Band minimum with Rashba spin–orbit coupling, in a hexagonal lattice with plane group p31m

A spin-½ particle in the infinite plane has H = p² + 1.5 p₁σy − 1.5 p₂σx + V, where p₁ and p₂ are the components of −i∇ along ∇x and across it (on the side of ∇y), and

V = −0.3 C₁ + 0.2 C₂ − 0.2 C₃ − 0.2 C₄
C₁ = cos x + cos y + cos(x − y)
C₂ = cos(2x − y) + cos(x − 2y) + cos(x + y)
C₃ = sin(2x − y) − sin(x − 2y) − sin(x + y)
C₄ = cos(3x − 2y) + cos(3x − y) + cos(2x − 3y) + cos(2x + y) + cos(x − 3y) + cos(x + 2y)

The coordinates are the phases bᵢ·r of the cell's reciprocal basis, so ∇² = ∂x² + ∂x∂y + ∂y², with energies in units of ħ²b₁²/2m. Reciprocal vectors G = (h, j) have integer entries, and |G|² = h² + hj + j². Bound its least energy E₁ over all Bloch vectors.

Bounds are rounded outwards (lower ones down, upper ones up), and squared distances are rounded up. Percentages come from the printed numbers.

Term by term V ≥ −(0.3×3 + 0.2×3 + 0.2×3 + 0.2×6) = −3.3, and subdividing the cell proves V ≥ v = −1.51. First bound E₀, the least energy of p² + V, whose eigenfunction is positive and so fully symmetric.

function | t = p² | mean square
f₁ = 1 | 0 | 1
f₂ = cos x + cos y + cos(x − y) | 1 | 3/2
f₃ = cos(2x − y) + cos(x − 2y) + cos(x + y) | 3 | 3/2
f₄ = sin(2x − y) − sin(x − 2y) − sin(x + y) | 3 | 3/2
f₅ = cos 2x + cos 2y + cos(2x − 2y) | 4 | 3/2
f₆ = cos(3x − 2y) + cos(3x − y) + cos(2x − 3y) + cos(2x + y) + cos(x − 3y) + cos(x + 2y) | 7 | 3
f₇ = sin(3x − 2y) + sin(3x − y) − sin(2x − 3y) − sin(2x + y) − sin(x − 3y) − sin(x + 2y) | 7 | 3
f₈ = cos 3x + cos 3y + cos(3x − 3y) | 9 | 3/2
f₉ = cos(4x − 2y) + cos(2x − 4y) + cos(2x + 2y) | 12 | 3/2
f₁₀ = cos(4x − 3y) + cos(4x − y) + cos(3x − 4y) + cos(3x + y) + cos(x − 4y) + cos(x + 3y) | 13 | 3

C₁f₁ = f₂
C₂f₁ = f₃
C₃f₁ = f₄
C₄f₁ = f₆
Vf₁ = −0.3 f₂ + 0.2 f₃ − 0.2 f₄ − 0.2 f₆
C₁f₂ = (3/2) f₁ + f₂ + f₃ + (1/2) f₅
C₂f₂ = f₂ + f₅ + (1/2) f₆
C₃f₂ = (1/2) f₇
C₄f₂ = f₃ + f₅ + (1/2) f₆ + f₈ + f₉ + (1/2) f₁₀
Vf₂ = −0.45 f₁ − 0.1 f₂ − 0.5 f₃ − 0.15 f₅ − 0.1 f₇ − 0.2 f₈ − 0.2 f₉ − 0.1 f₁₀

Orthogonal to f₁ and f₂, p² + V ≥ t + v ≥ 3 − 1.51 = 1.49. So E = −0.188 is a lower bound if the Schur complement of p² + V − E on f₁ and f₂ is nonnegative. Each other function lowers that by at most the product of its couplings over t + v − E, which leaves [[a, b], [b, c]], with
a = 0.188 − 0.12/1.678 − 0.12/5.678 ≥ 0.0953
c = 1.632 − 0.375/1.678 − 0.03375/2.678 − 0.03/5.678 − 0.06/7.678 − 0.06/10.678 − 0.03/11.678 ≥ 1.3746
|b| = |−0.45 + 0.15/1.678| ≤ 0.3607
As a > 0 and ac ≥ b², E₀ ≥ −0.188. From above, f₁ + u f₂ has energy (−0.9 u + 1.35 u²)/(1 + 1.5 u²), and u = 0.29 gives E₀ ≤ −0.130. More functions give −0.1683 ≤ E₀ ≤ −0.1682.

Without V the least energy is min [p² − 1.5 |p|] = −0.5625, so E₁ ≥ −2.073. Multiplying the minimizing spinor plane wave by that eigenfunction gives E₁ ≤ E₀ − 0.5625 ≤ −0.730. Completing squares, H = (p₁ + 0.75σy)² + (p₂ − 0.75σx)² − 1.125 + V. A gauge field, even a matrix one, can't bring the kinetic energy below that of the spinor's modulus, so this diamagnetic inequality gives E₁ ≥ E₀ − 1.125 ≥ −1.294. Or give a share s of p² to the spin terms and the rest to V, and add the two parts' least energies. These rows include the best of s = 0.1, 0.2, …, 0.9:

s | spin part ≥ | lattice part ≥ | E₁ ≥
0.5 | −1.125 | −0.287 | −1.412
0.7 | −0.804 | −0.402 | −1.206
0.9 | −0.625 | −0.739 | −1.364

V's symmetries, with the spin turned to match, and time reversal leave 1/12 of the zone, a triangle with corners Γ = (0, 0), M = (1/2, 0) and K = (1/3, 1/3). Keep 146 spinor waves, and use H ≥ p² − 1.5 |p| − 1.51 on the rest, with |p| ≥ |G| − max |k|, in a Schur complement at energy 0.4, to get a lower matrix. Cut the domain into cells, and let μ be the lower matrix's least eigenvalue at k, which is at most the lowest band there. For any point c, μ − |k − c|² is concave in k, so its least value at the corners bounds the whole cell. With rounded entries, eight triangles give E₁ ≥ −0.886:

corners | μ there | c | squared distance to c | least difference
Γ, (1/4, 0), (1/12, 1/12) | −0.857, −0.877, −0.873 | (0.17, 0) | 0.029, 0.007, 0.008 | −0.886
(1/12, 1/12), (1/4, 0), (1/6, 1/6) | −0.873, −0.877, −0.878 | (0.18, 0.09) | 0.011, 0.007, 0.006 | −0.884
(1/6, 1/6), (1/3, 1/12), (1/4, 1/4) | −0.878, −0.873, −0.871 | (0.23, 0.16) | 0.004, 0.009, 0.011 | −0.882
(1/4, 0), (1/3, 1/12), (1/6, 1/6) | −0.877, −0.873, −0.878 | (0.23, 0.09) | 0.007, 0.011, 0.006 | −0.884
(1/4, 0), (3/8, 0), (1/3, 1/12) | −0.877, −0.873, −0.873 | (0.28, 0.03) | 0.003, 0.008, 0.009 | −0.882
(1/4, 1/4), (1/3, 1/12), K | −0.871, −0.873, −0.860 | (0.33, 0.18) | 0.006, 0.010, 0.025 | −0.885
(1/3, 1/12), M, K | −0.873, −0.861, −0.860 | (0.37, 0.16) | 0.011, 0.022, 0.026 | −0.886
(3/8, 0), M, (1/3, 1/12) | −0.873, −0.861, −0.873 | (0.37, 0.04) | 0.002, 0.014, 0.002 | −0.875

Ritz's value at (5/32, 5/32), found by the bisection below, gives E₁ ≤ −0.877029. The slack is the distance to the best upper bound, as a share of E₀ − E₁ ≈ 0.709. Now bisect the worst cell repeatedly, each half keeping its parent's bound if that is better. Here the corner values and distances aren't rounded.

method | E₁ ≥ | slack | time
diamagnetic | −1.294 | 59% | –
sharing, s = 0.7 | −1.206 | 46% | –
one triangle | −0.942 | 9.2% | 19 ms
eight triangles | −0.8840 | 0.98% | 0.2 s
30 triangles | −0.8781 | 0.15% | 0.8 s
120 triangles | −0.877114 | 0.012% | 3.1 s

So −0.877114 ≤ E₁ ≤ −0.877029. At Γ the band is at least −0.857, so the minimum isn't there. The spin terms gain between 1.25 and 1.27 times what they do without V. At other couplings:

spin–orbit terms times | E₀ − E₁ | without V | a near-best k
0.5 | [0.185, 0.186] | 0.141 | (0.24, 0.24)
1 | [0.708, 0.709] | 0.563 | (0.16, 0.16)
1.5 | [1.479, 1.481] | 1.266 | (0.08, 0.08)